Torsional levels of pyridine-4-thiol

Let φ be the C–C–S–H dihedral angle of pyridine-4-thiol (SMILES Sc1ccncc1). In cm⁻¹, on 2π-periodic functions,

H = −F d²/dφ² + V, F = 9.7, V = 338 − 348 cos 2φ + 6 cos 4φ + 4 cos 6φ.

V was fitted to MP2/def2-TZVP energies along a relaxed scan (rms error 0.6 cm⁻¹), and F to the inverse reduced moment of inertia; the rounded numbers define H. Let E₀ < E₁ < … be the levels whose states are even in φ and have period π. Bound the ground level E₀ and the spacings above it, and find what they prove about the shape of pyridine-4-thiol. All claims are about this model, not about experiment.

Bounds, including derived ones, the tabulated min U and any figure marked "at least", are rounded outwards (lower ones down, upper ones up). Percentages come from the printed numbers.

Between 0° and 90°, V peaks at 90° (688.0). The well at 0° has V = 0.000 and V″ = 1152.00, so its harmonic quantum is √(2·9.7·1152.00) = 149.495 and its harmonic ground level 74.748.

For any S(φ), Barta's inequality with exp S gives E₀ ≥ min U, where U = V − 9.7(S″ + S′²). A cosine series S makes U a polynomial in cos 2φ, whose minimum is checked by Sturm's theorem.

S = 1.85 cos 2φ gives U ≈ 271.60 − 276.22 cos 2φ + 72.40 cos 4φ + 4.00 cos 6φ, with the minimum 68.59 at 15°.

S = 2.5398 cos 2φ − 0.15864 cos 4φ gives a U with the minima 73.923 at 0° and 73.922 at 24°.

S = 2.78107 cos 2φ − 0.25424 cos 4φ + 0.01712 cos 6φ gives a U with the minima 74.388 at 10° and 74.390 at 32°.

cosines in S | best min U found | distance to the upper bound 74.524599, relative to the zero-point energy 74.5 | time
1 | 68.5 | 8.1% | 90 ms
2 | 73.92 | 0.81% | 100 ms
3 | 74.38 | 0.19% | 200 ms
4 | 74.487 | 0.050% | 200 ms
6 | 74.5194 | 0.0070% | 300 ms
8 | 74.5233 | 0.0017% | 600 ms
12 | 74.52441 | 0.00025% | 1.1 s

Excited levels need another argument. Keep cos mφ for even m ≤ M. Within the omitted waves H ≥ 9.7m², and only the first 3 of them couple back, so a finite matrix bounds every level from below. That floor passes E₁ only from m ≈ √(362.8/9.7) = 6.1. The upper ends are Ritz values, and the results after this table use M = 20. Rows that would repeat the one above are left out.

M | E₀ | E₁ | time
8 | [74.5236, 74.5269] | [362.52, 363.25] | 6 ms
12 | [74.524598, 74.524599] | [362.793246, 362.793248] | 7 ms
16 | [74.524598, 74.524599] | [362.793246, 362.793247] | 7 ms

In this table Barta's bound with 4 cosines is passed at M = 8. The lowest harmonic level, 74.748, is too high by at least 0.22.

With E₁ in [362.793246, 362.793247], the spacing E₁ − E₀ is 288.26 to 288.27. The same truncation works in the other sectors, where the bounds are subtracted before rounding. Among sin mφ with even m, the lowest level is 147.23 to 147.24 above E₀. Among cos mφ with odd m, the lowest level is 0.00010633 to 0.00010634 above E₀. Among sin mφ with odd m, the lowest level is 147.22 to 147.23 above E₀. E₀ is about 613.5 below the lowest peak, at 90°.

Gaps and ratios use the printed bounds unless stated. Intermediate decimals and uncertified values are each rounded from full precision.